The second gap of the optical superlattice 3 cos 2x − 6 cos 4x

An atom on the infinite line has H = −d²/dx² + V with V = 3 cos 2x − 6 cos 4x, of period π, in recoil units. Bound the gap between bands 2 and 3.

Bounds are rounded outwards (lower ones down, upper ones up). Percentages, and bounds on the gap for this V, come from the printed numbers.

V is even, so by Floquet theory gap n lies between the levels aₙ and bₙ that grow out of cos nx and sin nx. Here they are a₂ and b₂, of period π. Adding the amplitudes gives V ≥ v = −9.

a₂ is the second level among 1, cos 2x, cos 4x, …, where
V × 1 = 3 cos 2x − 6 cos 4x
V cos 2x = 1.5 − 3 cos 2x + 1.5 cos 4x − 3 cos 6x
V cos 4x = −3 + 1.5 cos 2x + 1.5 cos 6x − 3 cos 8x
Twice the mean of f(H − E)g, for f and g up to cos 4x, is the matrix

  [−2E, 3, −6]
  [3, 1 − E, 1.5]
  [−6, 1.5, 16 − E]

At E = 2.56 its pivots in Gaussian elimination (exact in sign) are −5.12, 0.198 and −0.0671. As two are negative, min–max gives a₂ < 2.56. On the omitted waves H − E ≥ q² + v − E, where q ≥ 6 is the wave number. So the Schur complement is at least the matrix minus Σ uuᵀ/(q² + v − E), with u each wave's column of couplings. For the lower bound take E = 2.33:

omitted | u | denominator
cos 6x | (0, −3, 1.5) | 36 − 9 − 2.33 = 24.67
cos 8x | (0, 0, −3) | 64 − 9 − 2.33 = 52.67

The entries that change are
(2, 2): −1.33 − 9/24.67 ≈ −1.6948
(2, 3): 1.5 + 4.5/24.67 ≈ 1.6824
(3, 3): 13.67 − 2.25/24.67 − 9/52.67 ≈ 13.4079

The pivots become −4.66, 0.237 and 1.04. As only one is negative, a₂ ≥ 2.33.

b₂ is the lowest level among sin 2x, sin 4x, sin 6x, …, where
V sin 2x = 3 sin 2x + 1.5 sin 4x − 3 sin 6x
V sin 4x = 1.5 sin 2x + 1.5 sin 6x − 3 sin 8x
V sin 6x = −3 sin 2x + 1.5 sin 4x + 1.5 sin 8x − 3 sin 10x
Up to sin 6x the matrix is

  [7 − E, 1.5, −3]
  [1.5, 16 − E, 1.5]
  [−3, 1.5, 36 − E]

At E = 6.41 its pivots are 0.590, 5.78 and −0.0856. As one is negative, b₂ < 6.41. For the lower bound take E = 6.39:

omitted | u | denominator
sin 8x | (0, −3, 1.5) | 64 − 9 − 6.39 = 48.61
sin 10x | (0, 0, −3) | 100 − 9 − 6.39 = 84.61

The entries that change are
(2, 2): 9.61 − 9/48.61 ≈ 9.4249
(2, 3): 1.5 + 4.5/48.61 ≈ 1.5926
(3, 3): 29.61 − 2.25/48.61 − 9/84.61 ≈ 29.4573

The pivots become 0.610, 5.74 and 0.678. As none is negative, b₂ ≥ 6.39.

So 3.83 ≤ b₂ − a₂ ≤ 4.08. With other numbers of waves in each sector:

waves | a₂ | b₂ | uncertainty/gap | time
2 | [2.17, 2.68] | [6.25, 6.76] | 25% | 2 ms
3 | [2.33, 2.56] | [6.398, 6.410] | 6.0% | 2 ms
4 | [2.39533, 2.39621] | [6.3996, 6.4011] | 0.059% | 9 ms
5 | [2.39541, 2.39588] | [6.399746, 6.399761] | 0.012% | 2 ms
6 | [2.39545443, 2.39545475] | [6.39974685, 6.39974760] | 2.7×10⁻⁵% | 3 ms

The gap therefore lies in [4.00429210, 4.00429317].

Perturbatively, a₂ − b₂ is about twice the amplitude for scattering from wave number −2 to 2. Keeping only forward steps:
−2 → 0 → 2: 1.5×1.5/4 ≈ 0.5625
−2 → 2: −3
Twice their sum is about −4.88, which is 1.22 times the true value.

Changing one amplitude:

amplitude of cos 4x | a₂ − b₂
6 | [6.12, 6.13]
0 | [0.932, 0.933]
−3 | [−1.55, −1.54]
−6 | [−4.01, −4.00]
−12 | [−8.90, −8.89]
−18 | [−13.5, −13.4]

The change of sign proves that gap 2 closes for some amplitude between −3 and 0.